Exactly solvable pieces for the spin-1 Heisenberg model on the frustrated bilayer square lattice, J = (1, 1/2, 1/2)

Spins 1 sit on the infinite frustrated bilayer square lattice. Its 2D cell has two sites (A1, A2), and A1(1,0) is A1 shifted by (1,0) cells. Each cell's nine bonds form three symmetry classes:
class 1, J₁ = 1: A1–A1(1,0), A1–A1(0,1), A2–A2(1,0), A2–A2(0,1) (in a layer, making separate nets)
class 2, J₂ = 1/2: A1–A2 (rungs, making dimers)
class 3, J₃ = 1/2: A1–A2(1,0), A1–A2(−1,0), A1–A2(0,1), A1–A2(0,−1) (diagonals between the layers, making separate nets)
H = Σ J Sᵢ·Sⱼ counts each bond once, with ħ = 1. Bound the ground-state energy per site, e.

Decimal bounds are rounded outwards (lower ones down, upper ones up). Gaps and percentages come from the printed numbers.

Let cₖ be the mean of ⟨S·S⟩ over class k. The classes have 2, 1/2 and 2 bonds per site, so e = 2c₁ + (1/4)c₂ + c₃. An operator inequality on a small piece, averaged over its symmetry copies, constrains c₁, c₂ and c₃ in any state. Minimizing e under such constraints gives a lower bound. A piece's sites are numbered as listed, and a sum of spins shares its letter with its quantum number.

Single bonds allow −2 ≤ c₁, c₂, c₃ ≤ 1, so e ≥ −13/2, with the optimum c = (−2, −2, −2).

Stars.
(a) On the five-arm star {A1, A2, A1(1,0), A1(−1,0), A1(0,1), A1(0,−1)}, K = S₂+…+S₆ and T = S₁+K give S₁·K = (1/2)T(T+1) − (1/2)K(K+1) − 1, with minimum −6 at (K, T) = (5, 4) (next −5 at (4, 3), then −4 at (3, 2)). Its bonds 1–3, 1–4, 1–5, 1–6 (class 1) and 1–2 (class 2) give 4c₁ + c₂ ≥ −6, which the last optimum's −10 violates.
(b) On the eight-arm star {A1, A1(1,0), A1(−1,0), A1(0,1), A1(0,−1), A2(1,0), A2(−1,0), A2(0,1), A2(0,−1)}, K = S₂+…+S₉ and T = S₁+K give S₁·K = (1/2)T(T+1) − (1/2)K(K+1) − 1, with minimum −9 at (K, T) = (8, 7) (next −8 at (7, 6), then −7 at (6, 5)). Its bonds 1–2, 1–3, 1–4, 1–5 (class 1) and 1–6, 1–7, 1–8, 1–9 (class 3) give 4c₁ + 4c₃ ≥ −9, which the last optimum's −16 violates.
By (a) and (b), e = (1/4)(4c₁ + c₂) + (1/4)(4c₁ + 4c₃) ≥ −3/2 − 9/4 = −15/4, now at c = (−5/4, −1, −1).

Simplices.
(c) On the tetrahedron {A1, A2, A1(1,0), A2(1,0)}, T = S₁+S₂+S₃+S₄ gives S₁·S₂ + S₁·S₃ + S₁·S₄ + S₂·S₃ + S₂·S₄ + S₃·S₄ = (1/2)T(T+1) − 4, with minimum −4 at T = 0 (next −3 at 1, then −1 at 2). Its bonds 1–3, 2–4 (class 1), 1–2, 3–4 (class 2) and 1–4, 2–3 (class 3) give 2c₁ + 2c₂ + 2c₃ ≥ −4, which the last optimum's −13/2 violates.
The new optimum also rests on a piece of an earlier kind.
(d) On the four-arm star {A1, A1(1,0), A1(−1,0), A1(0,1), A1(0,−1)}, K = S₂+S₃+S₄+S₅ and T = S₁+K give S₁·K = (1/2)T(T+1) − (1/2)K(K+1) − 1, with minimum −5 at (K, T) = (4, 3) (next −4 at (3, 2), then −3 at (2, 1)). Its four bonds of class 1 give 4c₁ ≥ −5, which the last optimum's −5 just meets.
By (d), (b) and (c), e = (1/4)(4c₁) + (3/16)(4c₁ + 4c₃) + (1/8)(2c₁ + 2c₂ + 2c₃) ≥ −5/4 − 27/16 − 1/2 = −55/16, now at c = (−5/4, 1/4, −1).

Complete multipartite pieces gain nothing, as c = (−5/4, 1/4, −1) still satisfies all 9 inequalities kept for these pieces, which aren't listed here.

Pieces with weighted inner bonds.
(e) On the four-triangle windmill {A1, A1(1,0), A2(1,0), A1(−1,0), A2(−1,0), A1(0,1), A2(0,1), A1(0,−1), A2(0,−1)}, K = S₂+S₃, L = S₄+S₅, M = S₆+S₇, N = S₈+S₉, P = K+L+M+N and T = S₁+P give 2S₁·P + S₈·S₉ + S₆·S₇ + S₄·S₅ + S₂·S₃ = T(T+1) − P(P+1) + (1/2)N(N+1) + (1/2)M(M+1) + (1/2)L(L+1) + (1/2)K(K+1) − 10, with minimum −14 at (K, L, M, N, P, T) = (1, 1, 1, 1, 4, 3), (1, 1, 1, 2, 5, 4), (1, 1, 2, 2, 6, 5), (1, 2, 2, 2, 7, 6) and (2, 2, 2, 2, 8, 7) (next −13), up to swapping like groups of sites. Its four class-1, four class-2 and four class-3 bonds, counted with their weights, give 8c₁ + 4c₂ + 8c₃ ≥ −14, which the last optimum's −17 violates.
By (d), (b) and (e), e = (1/4)(4c₁) + (1/8)(4c₁ + 4c₃) + (1/16)(8c₁ + 4c₂ + 8c₃) ≥ −5/4 − 9/8 − 7/8 = −13/4, now at c = (−5/4, 1, −1).

Trial states give upper bounds.
Put the whole cell up, reversing with each step along the first or second axis. Then 4 of 4, 0 of 1 and 4 of 4 bonds are antiparallel, so c = (−1, 1, −1) and e ≤ −11/4 = −2.75.
On each antiparallel bond, with i up and j down, now apply exp(−2iθ SˣᵢSʸⱼ), and write s = sin θ, u = cos θ. These gates commute, and a partner of spin S shortens a site's mean spin by u^(2S). Summing 2S over a site's partners gives m = 16. With g = uᵐ⁻¹, a gated bond's ⟨S·S⟩ is multiplied by gᵢgⱼ + s(gᵢ + gⱼ), and any other's by u^(2S) for each partner that its ends don't share:
  c₁ = −u³⁰ − 2su¹⁵
  c₂ = 1
  c₃ = −u³⁰ − 2su¹⁵
At s = 0.06, c ≈ (−1.06414, 1, −1.06414) and e ≤ −2.9424.

Each row keeps the pieces above it, except in the last column. Gaps run from the exact fractions above to the −2.9424 of the gated state, relative to its magnitude.
pieces added | inequalities kept for these pieces (the strongest for each left side) | e ≥ | gap | e ≥ from these and single bonds
single bonds | 6 | −6.5000 | 121% | −6.5000
stars | 19 | −3.7500 | 27% | −3.7500
simplices | 1 | −3.4375 | 17% | −4.7500
complete multipartite pieces | 9 | −3.4375 | 17% | −4.1250
pieces with weighted inner bonds | 151 | −3.2500 | 10% | −3.3334
The last column also rests on:
  2c₁ + 2c₂ ≥ −6, from equal weights on the square {A1, A2(1,0), A2, A1(1,0)} (opposite corners first)
  4c₁ ≥ −6, from equal weights on the square {A1, A1(1,1), A1(1,0), A1(0,1)} (opposite corners first)
  8c₁ + 8c₃ ≥ −18, from equal weights on the complete bipartite graph of 2 + 8 sites {A1, A2, A1(1,0), A1(−1,0), A1(0,1), A1(0,−1), A2(1,0), A2(−1,0), A2(0,1), A2(0,−1)}
  16c₁ + 4c₂ + 4c₃ ≥ −21, from weights 4 (1–2, 1–3, 1–4, 1–5, 1–6) and 1 (2–3, 2–4, 2–5, 2–6) on the 6-site piece {A1, A2, A1(1,0), A1(−1,0), A1(0,1), A1(0,−1)}
  for simplices, e = c₁ + (3/4)(−c₂) + (1/2)(2c₁ + 2c₂ + 2c₃) ≥ −2 − 3/4 − 2 = −19/4
  for complete multipartite pieces, e = (1/8)(2c₁ + 2c₂) + (3/16)(4c₁) + (1/8)(8c₁ + 8c₃) ≥ −3/4 − 9/8 − 9/4 = −33/8
  for pieces with weighted inner bonds, e = (5/12)(−c₂) + (1/12)(16c₁ + 4c₂ + 4c₃) + (1/12)(8c₁ + 4c₂ + 8c₃) ≥ −5/12 − 7/4 − 7/6 = −10/3
Of the inequalities kept in all rows together, 171 aren't printed above, as no bound in the table needs them.

So −3.2500 ≤ e ≤ −2.9424. The gated state leaves slack 0.7434 in (d), 0.4869 in (b) and 0.9738 in (e). Multiplied by 1/4, 1/8 and 1/16, that is 60%, 20% and 20% of the gap of 0.3076. With e ≤ −2.9424, single bonds and the lettered inequalities force −1.250 ≤ c₁ ≤ −0.942; c₂ ≥ −0.231; −1.308 ≤ c₃ ≤ −0.384.

Varying J₃ alone also uses:
  4c₃ ≥ −5, from equal weights on the four-arm star {A1, A2(1,0), A2(−1,0), A2(0,1), A2(0,−1)}
  16c₁ + 4c₂ + 4c₃ ≥ −21, as above
  20c₁ + 5c₂ + 4c₃ ≥ −26, from weights 5 (1–2, 1–3, 1–4, 1–5, 1–6) and 1 (2–3, 2–4, 2–5, 2–6) on the 6-site piece {A1, A2, A1(1,0), A1(−1,0), A1(0,1), A1(0,−1)}
The bound is then a broken line:
J₃ | optimal c | e ≥
0 to 1/10 | (−5/4, −1, 1) | −11/4 + 2J₃
1/10 to 1/8 | (−5/4, 0, −1/4) | −5/2 − (1/2)J₃
1/8 to 1/4 | (−5/4, 1/2, −3/4) | −19/8 − (3/2)J₃
1/4 to 1 | (−5/4, 1, −1) | −9/4 − 2J₃
1 to 2 | (−1, 1, −5/4) | −7/4 − (5/2)J₃